Local energies for the spin-3/2 XXZ model on a star with five arms

The bonds ⟨ij⟩ are 1–2, 1–3, 1–4, 1–5, 1–6. H = Σ J [SᵢˣSⱼˣ + SᵢʸSⱼʸ + Δ SᵢᶻSⱼᶻ], in the sector whose total Sᶻ is N below its maximum. Enclose the lowest eigenvalue E₀ for
  (a) N = 5; J = 4; Δ = 0
  (b) N = 5; J = 4; Δ = 1

Bounds are rounded outwards (lower ones down, upper ones up). Percentages come from the rounded numbers as printed.

(a) Turn site 1 by π about z, which reverses the sign of the transverse terms (Marshall). Label each site by its number m of steps down from Sᶻ = 3/2, and write each coefficient as ψ times the root of the product of the binomial coefficients C(3, m). No off-diagonal element is positive, so by Perron–Frobenius some ground state is nonnegative and has every symmetry. Up to the site permutations (2 3 4 5 6) and (2 3), the amplitudes (with their weights) are ψ₁ on 320000 (15), ψ₂ on 311000 (90), ψ₃ on 230000 (15), ψ₄ on 221000 (540), ψ₅ on 211100 (810), ψ₆ on 131000 (180), ψ₇ on 122000 (270), ψ₈ on 121100 (2430), ψ₉ on 111110 (1215), ψ₁₀ on 032000 (60), ψ₁₁ on 031100 (270), ψ₁₂ on 022100 (810), ψ₁₃ on 021110 (1620), ψ₁₄ on 011111 (243). The weight w counts the configurations that share an amplitude, times that product. H is symmetric for the squared norm Σ wψ², and ⟨H⟩ = Σ wψ(Hψ)/Σ wψ². On the amplitudes, H acts as
  (Hψ)₁ = −6ψ₃ − 72ψ₄
  (Hψ)₂ = −24ψ₄ − 54ψ₅
  (Hψ)₃ = −6ψ₁ − 48ψ₆
  (Hψ)₄ = −2ψ₁ − 4ψ₂ − 4ψ₆ − 8ψ₇ − 36ψ₈
  (Hψ)₅ = −6ψ₂ − 24ψ₈ − 24ψ₉
  (Hψ)₆ = −4ψ₃ − 12ψ₄ − 4ψ₁₀ − 18ψ₁₁
  (Hψ)₇ = −16ψ₄ − 4ψ₁₀ − 18ψ₁₂
  (Hψ)₈ = −8ψ₄ − 8ψ₅ − 2ψ₁₁ − 8ψ₁₂ − 12ψ₁₃
  (Hψ)₉ = −16ψ₅ − 16ψ₁₃ − 6ψ₁₄
  (Hψ)₁₀ = −12ψ₆ − 18ψ₇
  (Hψ)₁₁ = −12ψ₆ − 18ψ₈
  (Hψ)₁₂ = −6ψ₇ − 24ψ₈
  (Hψ)₁₃ = −18ψ₈ − 12ψ₉
  (Hψ)₁₄ = −30ψ₉
The row sums are −78, −78, −54, −54, −54, −38, −38, −38, −38, −30, −30, −30, −30, −30, so E₀ ≥ −78 (Gershgorin).

For any positive ψ, the lowest level is a weighted average of the entry-by-entry ratios Hψ/ψ, as the overlap of ψ with that nonnegative ground state shows. So the least ratio is a lower bound (Barta), while ⟨H⟩ is an upper bound. ψ = (6, 6, 3, 3, 3, 2, 2, 2, 2, 2, 2, 2, 2, 2) gives Hψ = (−234, −234, −132, −132, −132, −92, −92, −92, −92, −60, −60, −60, −60, −60), with ratios −39, −39, −44, −44, −44, −46, −46, −46, −46, −30, −30, −30, −30, −30. The least gives E₀ ≥ −46, and ⟨H⟩ = (−21060 − 126360 − 5940 − 213840 − 320760 − 33120 − 49680 − 447120 − 223560 − 7200 − 32400 − 97200 − 194400 − 29160)/(540 + 3240 + 135 + 4860 + 7290 + 720 + 1080 + 9720 + 4860 + 240 + 1080 + 3240 + 6480 + 972) ≤ −40.5290.

ψ = (20, 20, 11, 11, 11, 7, 7, 7, 7, 5, 5, 5, 5, 5) gives Hψ = (−858, −858, −456, −456, −456, −286, −286, −286, −286, −210, −210, −210, −210, −210), with ratios of about −42.9, −42.9, −41.45, −41.45, −41.45, −40.86, −40.86, −40.86, −40.86, −42, −42, −42, −42, −42. The least gives E₀ ≥ −429/10 = −42.9, and ⟨H⟩ = (−257400 − 1544400 − 75240 − 2708640 − 4062960 − 360360 − 540540 − 4864860 − 2432430 − 63000 − 283500 − 850500 − 1701000 − 255150)/(6000 + 36000 + 1815 + 65340 + 98010 + 8820 + 13230 + 119070 + 59535 + 1500 + 6750 + 20250 + 40500 + 6075) ≤ −41.4168.

Hence −42.9 ≤ E₀ ≤ −41.4168, a gap of 3.6% of the trial energy's depth below the best unsymmetrized configuration (at 0). Numerically (uncertified) E₀ ≈ −41.4246, so the lower bound has over 99% of the slack.

(b) Now
  (Hψ)₁ = −33ψ₁ − 6ψ₃ − 72ψ₄
  (Hψ)₂ = −33ψ₂ − 24ψ₄ − 54ψ₅
  (Hψ)₃ = −6ψ₁ − 9ψ₃ − 48ψ₆
  (Hψ)₄ = −2ψ₁ − 4ψ₂ − 9ψ₄ − 4ψ₆ − 8ψ₇ − 36ψ₈
  (Hψ)₅ = −6ψ₂ − 9ψ₅ − 24ψ₈ − 24ψ₉
  (Hψ)₆ = −4ψ₃ − 12ψ₄ + 7ψ₆ − 4ψ₁₀ − 18ψ₁₁
  (Hψ)₇ = −16ψ₄ + 7ψ₇ − 4ψ₁₀ − 18ψ₁₂
  (Hψ)₈ = −8ψ₄ − 8ψ₅ + 7ψ₈ − 2ψ₁₁ − 8ψ₁₂ − 12ψ₁₃
  (Hψ)₉ = −16ψ₅ + 7ψ₉ − 16ψ₁₃ − 6ψ₁₄
  (Hψ)₁₀ = −12ψ₆ − 18ψ₇ + 15ψ₁₀
  (Hψ)₁₁ = −12ψ₆ − 18ψ₈ + 15ψ₁₁
  (Hψ)₁₂ = −6ψ₇ − 24ψ₈ + 15ψ₁₂
  (Hψ)₁₃ = −18ψ₈ − 12ψ₉ + 15ψ₁₃
  (Hψ)₁₄ = −30ψ₉ + 15ψ₁₄
The row sums are −111, −111, −63, −63, −63, −31, −31, −31, −31, −15, −15, −15, −15, −15, so E₀ ≥ −111.

ψ = (6, 6, 2, 2, 2, 1, 1, 1, 1, 1, 1, 1, 1, 1) gives Hψ = (−354, −354, −102, −102, −102, −47, −47, −47, −47, −15, −15, −15, −15, −15), with ratios −59, −59, −51, −51, −51, −47, −47, −47, −47, −15, −15, −15, −15, −15. The least gives E₀ ≥ −59, and ⟨H⟩ = (−31860 − 191160 − 3060 − 110160 − 165240 − 8460 − 12690 − 114210 − 57105 − 900 − 4050 − 12150 − 24300 − 3645)/(540 + 3240 + 60 + 2160 + 3240 + 180 + 270 + 2430 + 1215 + 60 + 270 + 810 + 1620 + 243) ≤ −45.2313.

ψ = (20, 20, 5, 5, 5, 2, 2, 2, 2, 1, 1, 1, 1, 1) gives Hψ = (−1050, −1050, −261, −261, −261, −88, −88, −88, −88, −45, −45, −45, −45, −45), with ratios −52.5, −52.5, −52.2, −52.2, −52.2, −44, −44, −44, −44, −45, −45, −45, −45, −45. The least gives E₀ ≥ −105/2 = −52.5, and ⟨H⟩ = (−315000 − 1890000 − 19575 − 704700 − 1057050 − 31680 − 47520 − 427680 − 213840 − 2700 − 12150 − 36450 − 72900 − 10935)/(6000 + 36000 + 375 + 13500 + 20250 + 720 + 1080 + 9720 + 4860 + 60 + 270 + 810 + 1620 + 243) ≤ −50.6992.

Hence −52.5 ≤ E₀ ≤ −50.6992, a gap of 10% of the trial energy's depth below the best unsymmetrized configuration (at −33). Numerically E₀ ≈ −51.0000, so the lower bound has 83% of the slack.